A ground-state bootstrap for the three-spin Ising chain in a transverse field

Each site n ∈ ℤ has a spin ½, with Pauli matrices Xₙ, Yₙ, Zₙ, and

H = Σₙ [−XₙXₙ₊₁Xₙ₊₂ − 2 Zₙ].

Without a trial state, bound ⟨XₙXₙ₊₁Xₙ₊₂⟩ and the energy per site, e, in every translation-invariant ground state.

Bounds are rounded outwards (lower ones down, upper ones up). Widths and percentages come from the printed bounds.

A ground state is stationary and no local operator A can lower its energy, so ⟨[H, A]⟩ = 0 and ⟨A†[H, A]⟩ ≥ 0. Here

[H, Xₙ] = 2i(−2Yₙ),
[H, Yₙ] = 2i(2Xₙ − Xₙ₋₂Xₙ₋₁Zₙ − Xₙ₋₁ZₙXₙ₊₁ − ZₙXₙ₊₁Xₙ₊₂),
[H, Zₙ] = 2i(Xₙ₋₂Xₙ₋₁Yₙ + Xₙ₋₁YₙXₙ₊₁ + YₙXₙ₊₁Xₙ₊₂).

A semidefinite program over locally translation-invariant density matrices on four spins gives only ⟨XₙXₙ₊₁Xₙ₊₂⟩ ≥ −1. Each line adds one equation, or the real part of one inequality, rescaled and with its strings translated to the origin. It was picked for its gain and brevity, from up to 12 violated ones tried at that step. Its value at the previous optimum and the program's new bound follow. Any last steps that gained almost nothing are left out.
- A = X₁Z₂ + iY₁Z₂: ⟨4Z₁ + 5X₁X₂X₃ − 2Z₁X₂X₃X₄⟩ ≥ 4 (was −5.00), and now ⟨XₙXₙ₊₁Xₙ₊₂⟩ ≥ −0.001.
- A = X₁Y₂X₃: ⟨Z₁ − 2X₁X₂X₃ + 2X₁Y₂Y₃ + 2Y₁Y₂X₃ + X₁Z₂X₄ + X₁Z₃X₄⟩ = 0 (was 1.00), and now ⟨XₙXₙ₊₁Xₙ₊₂⟩ ≥ 0.062.
- A = Y₂ − 2iZ₁X₂ + Z₁Y₂: ⟨4Z₁ + 4Z₁Z₂ + 17X₁X₂X₃ + 4X₁Y₂Y₃ + 4Y₁Y₂X₃ − 4X₁X₂X₃Z₄ + 2Z₁X₂X₃X₄⟩ ≥ 8 (was 7.76), and now ⟨XₙXₙ₊₁Xₙ₊₂⟩ ≥ 0.072.

Starting afresh from ⟨XₙXₙ₊₁Xₙ₊₂⟩ ≤ 1:
- A = 2X₁ + iY₁: ⟨10Z₁ + 3X₁X₂X₃⟩ ≥ 8 (was 3.00), and now ⟨XₙXₙ₊₁Xₙ₊₂⟩ ≤ 0.665.
- A = X₁Y₂X₃: ⟨Z₁ − 2X₁X₂X₃ + 2X₁Y₂Y₃ + 2Y₁Y₂X₃ + X₁Z₂X₄ + X₁Z₃X₄⟩ = 0 (was −1.28), and now ⟨XₙXₙ₊₁Xₙ₊₂⟩ ≤ 0.558.
- A = 2X₁ + iY₁ + iY₁Z₂: ⟨4Z₁ + 4Z₁Z₂ + 5X₁X₂X₃ + 2X₁X₂X₃Z₄⟩ ≥ 8 (was 7.66), and now ⟨XₙXₙ₊₁Xₙ₊₂⟩ ≤ 0.516.

Starting afresh from e ≤ 2.104:
- A = X₁X₂ + iX₁Y₂: ⟨8Z₁ − 4Z₁Z₂ + 3X₁X₂X₃⟩ ≥ 4 (was −11.98), and now e ≤ 0.001.
- A = 2X₂ + iY₂ + iZ₁Y₂: ⟨4Z₁ + 4Z₁Z₂ + 5X₁X₂X₃ + 2Z₁X₂X₃X₄⟩ ≥ 8 (was −4.00), and now e ≤ −1.638.
- A = 2X₁X₂ + iX₁Y₂ + iY₁X₂: ⟨16Z₁ − 8Z₁Z₂ + 3X₁X₂X₃ − X₁Y₂Y₃ − Y₁Y₂X₃⟩ ≥ 8 (was 6.30), and now e ≤ −1.790.

The state may be averaged over complex conjugation and over the Pauli strings that commute with H, which settles many equations. With the remaining ones that fit the window (for single strings A within it), and the inequalities of all A on k adjacent spins, the bounds are as follows. Widths are those of e, relative to the estimate |e| ≈ 2.08584 from the trial state below.

spins | k | equations | ⟨XₙXₙ₊₁Xₙ₊₂⟩ | e | width / |e| | time
3 | 1 | 0 | −0.001 to 0.833 | −2.237 to −1.885 | 17% | 0.07 s
4 | 2 | 1 | 0.086 to 0.411 | −2.104 to −1.971 | 6.4% | 0.08 s
5 | 3 | 5 | 0.148 to 0.278 | −2.093 to −2.042 | 2.4% | 0.3 s
6 | 4 | 32 | 0.167 to 0.207 | −2.0930 to −2.081 | 0.58% | 4 s

A matrix-product state of bond dimension 16 has ⟨XₙXₙ₊₁Xₙ₊₂⟩ = 0.1772 and proves e ≤ −2.08584. On six spins:

conditions | ⟨XₙXₙ₊₁Xₙ₊₂⟩
equations only | −0.632 to 0.632
equations, k = 1 | 0.127 to 0.356
equations, k = 2 | 0.143 to 0.276
equations, k = 3 | 0.159 to 0.221
equations, k = 4 | 0.167 to 0.207
e ≤ −2.08584 only | 0.144 to 0.274
equations, k = 4, e ≤ −2.08584 | 0.175 to 0.207

The interval from commutators, of width 0.040, is 3.3 times narrower than the one from the trial energy, of width 0.130. On six spins positivity alone gives e ≥ −2.0930, and commutators add nothing to these digits. Without a trial state, the best bounds are 0.167 ≤ ⟨XₙXₙ₊₁Xₙ₊₂⟩ ≤ 0.207 and −2.0930 ≤ e ≤ −2.081. They come from the first table's row for six spins. The programs' certificates are not printed.